Quantum Max Cut on a triangulated polyhedron with 11 vertices, with weights

On 11 qubits, hᵢⱼ = (1 − SWAPᵢⱼ)/2 projects on a singlet. Bound the top eigenvalue λ of Σ w hᵢⱼ over the 27 edges:
w = 3 on 1–2, 4–5, 7–10
w = 2 on 1–9, 2–6, 3–6, 3–9, 4–9, 5–6, 6–7, 6–8, 6–11, 8–9, 9–10, 9–11
w = 1 on 1–3, 1–11, 2–3, 2–11, 3–4, 3–5, 4–8, 5–8, 7–8, 7–11, 8–10, 10–11

Bounds are rounded outwards (lower ones down, upper ones up). Percentages come from the printed bounds, and the share of λ that the matching achieves is rounded down.

Any state's score bounds λ from below. A maximum cut, {1,3,4,6,8,10,11} | {2,5,7,9}, misses 1–3, 1–11, 3–4, 3–6, 4–8, 6–8, 6–11, 8–10, 10–11, and scores 33/2 as a product state. Singlets on the matching 1–2, 3–6, 4–5, 7–10, 8–9 leave 1/4 on the other edges, and score 13 + 32/4 = 21.

From above, a star of d edges has Σh ≤ (d+1)/2, so the positive parts of 2⟨h⟩ − 1 form a fractional matching. Its dual, yᵢ + yⱼ ≥ w with y = 2 on {1,4,6,9,10} and 1 on {2,5,7} (0 elsewhere), gives λ ≤ (45 + 13)/2 = 29.

Squares of Hermitian operators are nonnegative, and expand by h² = h and {hᵢⱼ, hᵢₖ} = (hᵢⱼ + hᵢₖ − hⱼₖ)/2. Images are under the 12 symmetries generated by (3 11)(4 10)(5 7), (1 2)(4 5)(6 9)(7 10) and (1 4)(2 5)(8 11).
  (9 − 7h₁,₂ − 2(h₁,₃ + h₁,₁₁) − 3h₁,₉)² = 81 − 52.5h₁,₂ − 20(h₁,₃ + h₁,₁₁) − 28.5h₁,₉ − 7(h₂,₃ + h₂,₁₁) − 10.5h₂,₉ − 3(h₃,₉ + h₉,₁₁) − 2h₃,₁₁, weight 2, 6 images
  (5 − (h₁,₉ + h₄,₉ + h₉,₁₀) − 2(h₃,₉ + h₈,₉ + h₉,₁₁))² ≤ 25 − 5(h₁,₉ + h₄,₉ + h₉,₁₀) − 9(h₃,₉ + h₈,₉ + h₉,₁₁) − (h₁,₃ + h₁,₁₁ + h₃,₄ + h₄,₈ + h₈,₁₀ + h₁₀,₁₁) (non-edges dropped), weight 5, 2 images
  (8 − 2(h₁,₉ + h₄,₉ + h₉,₁₀) − 3(h₃,₉ + h₈,₉ + h₉,₁₁))² ≤ 64 − 15(h₁,₉ + h₄,₉ + h₉,₁₀) − 21(h₃,₉ + h₈,₉ + h₉,₁₁) − 3(h₁,₃ + h₁,₁₁ + h₃,₄ + h₄,₈ + h₈,₁₀ + h₁₀,₁₁) (non-edges dropped), weight 4, 2 images
The weighted sum is ≥ 0, with constant 6×2×81 + 2×5×25 + 2×4×64 = 1734. Dropping non-edges, each coefficient of −h should reach 71w:
  1–2, 4–5, 7–10: 2×2×52.5 = 210, short by 3 each
  12 edges like 1–3: 2×20 + 2×7 + 5×1 + 4×3 = 71
  1–9, 2–6, 4–9, 5–6, 6–7, 9–10: 2×28.5 + 5×5 + 4×15 = 142
  3–6, 3–9, 6–8, 6–11, 8–9, 9–11: 2×2×3 + 5×9 + 4×21 = 141, short by 1 each
Since h ≤ 1, λ ≤ (1734 + 15)/71 < 24.6339.

Diagonalization certifies 23.5192 ≤ λ ≤ 23.5193. Measured from the lower end, the stars are 23% off and these squares 4.7%. At level k of a hierarchy, a semidefinite program finds the best sum of squares of degree-k polynomials in Paulis or swaps:
  Pauli level 1 (10 moments): λ ≤ 30.8425, 31% off
  swap level 1 (116 moments): λ ≤ 23.6599, 0.60% off
  Pauli level 2 (116 moments, 0.1 s): λ ≤ 23.5840, 0.28% off

Uncertified ⟨h⟩ at swap level 1 (in brackets, the top eigenstate), for one edge of each symmetry class: 0.95 (0.96) on 1–2, 0.27 (0.26) on 1–3, 0.37 (0.35) on 1–9, 0.61 (0.63) on 3–6. The relaxation puts 17.522 on the 55 pairs within {1…11}, where a total spin ≥ 1/2 allows (11 − 1)(11 + 3)/8 = 17.5. That constraint alone gives 23.6571, closing 2% of the gap.

Total spin 11/2 scores 0. For each lower total spin S, the top eigenvalue, and its bound from swap level 1 with ⟨hS²⟩ = S(S+1)⟨h⟩ imposed:
  S = 9/2, irrep [10,1], dimension 11 − 1 = 10: x/2 ≈ 7.732, where x² − 24x + 132 = 0; bound 7.755
  S = 7/2, irrep [9,2], dimension 55 − 11 = 44: 14.504; bound 14.663
  S = 5/2, irrep [8,3], dimension 165 − 55 = 110: 18.259; bound 18.748
  S = 3/2, irrep [7,4], dimension 330 − 165 = 165: 21.399; bound 22.019
  S = 1/2, irrep [6,5], dimension 462 − 330 = 132: 23.519; bound 23.658
Only S = 1/2 has a bound reaching λ.

By the printed squares alone, the matching achieves 21/24.6339 ≥ 85.2% of λ.